A conformal image of the disc, of degree 5

The region is the image of |z| < 1 under f = z + z²/4 + z³/6 + z⁴/8 + z⁵/20. Bound the lowest eigenvalue λ of the continuum −∇² with a hard wall.

Bounds are rounded outwards (lower ones down, upper ones up). Gaps and percentages come from the printed bounds.

Here f′ = 1 + z/2 + z²/2 + z³/2 + z⁴/4. As (1 − z)f′ = 1 − z/2 − z⁴/4 − z⁵/4 has a positive real part, f is close-to-convex and so one-to-one (Kaplan). Pulled back to the disc, with z = r exp(iθ), the problem is −∇²ψ = λ|f′|²ψ. The area is π(1 + 1/8 + 1/12 + 1/16 + 1/80) ≤ 1.28334π, so with j = 2.4048255…, Faber–Krahn gives λ ≥ j²/1.28334 ≥ 4.506. The trial state 1 − r² gives λ ≤ 1/(1/6 + 1/96 + 1/240 + 1/480 + 1/3360) ≤ 5.446. The torsion function solves −∇²w₁ = |f′|² term by term:

source | term of w₁ | ∫source×w₁/π
1 | (1 − r²)/4 | 277/1920
r²/4 | (1 − r⁴)/64 | 0.01230
r⁴/4 | (1 − r⁶)/144 | 0.00624
r⁶/4 | (1 − r⁸)/256 | 0.00378
r⁸/16 | (1 − r¹⁰)/1600 | 0.00063
r × cos θ | (r − r³)/8 × cos θ | 29/1920
r³/2 × cos θ | (r − r⁵)/48 × cos θ | 0.00388
r⁵/2 × cos θ | (r − r⁷)/96 × cos θ | 0.00237
r⁷/4 × cos θ | (r − r⁹)/320 × cos θ | 0.00080
r² × cos 2θ | (r² − r⁴)/12 × cos 2θ | 7/1440
r⁴/2 × cos 2θ | (r² − r⁶)/64 × cos 2θ | 0.00148
r⁶/4 × cos 2θ | (r² − r⁸)/240 × cos 2θ | 0.00050
r³ × cos 3θ | (r³ − r⁵)/16 × cos 3θ | 7/3840
r⁵/4 × cos 3θ | (r³ − r⁷)/160 × cos 3θ | 0.00031
r⁴/2 × cos 4θ | (r⁴ − r⁶)/40 × cos 4θ | 1/4800

The last column adds up to m₁ ≤ 0.19856. The disc with the same torsional rigidity πm₁ has a lower level (Kohler-Jobin), so λ ≥ j²/√(8m₁) ≥ 4.5885. Iterate −∇²wₙ₊₁ = |f′|²wₙ exactly, with mₙ = ∫|f′|²wₙ/π and m₀ = area/π. Then wₙ has the energy m₂ₙ₋₁/m₂ₙ, an upper bound, and the variance m₂ₙ₋₂/m₂ₙ − (m₂ₙ₋₁/m₂ₙ)². From below, Payne–Rayner's (∫ψ)² ≥ (4π/λ)∫ψ² gives λ²ⁿ⁺¹ ≥ 4/m₂ₙ, and Temple can use λ₂ ≥ 9.01, twice Faber–Krahn's bound (Krahn–Szegő).

n | m₂ₙ₋₁ | m₂ₙ | variance | Payne–Rayner | Temple | upper | Temple's gap/upper | time so far
1 | 0.1985533 | 0.04109020 | 7.883 | 4.6001 | 2.945 | 4.833 | 39% | 3 ms
2 | 0.008780512 | 0.001886472 | 0.12 | 4.6268 | 4.627 | 4.655 | 0.60% | 10 ms
3 | 0.0004057249 | 8.727796×10⁻⁵ | 0.0046 | 4.6331 | 4.6476 | 4.6487 | 0.024% | 40 ms

The best mixtures of the first two, three and four iterates put λ in [4.636, 4.650], [4.648330, 4.648393] and [4.648384, 4.648385]. Against the last upper bound, Faber–Krahn is 3.1% too low, and Kohler-Jobin 1.3%.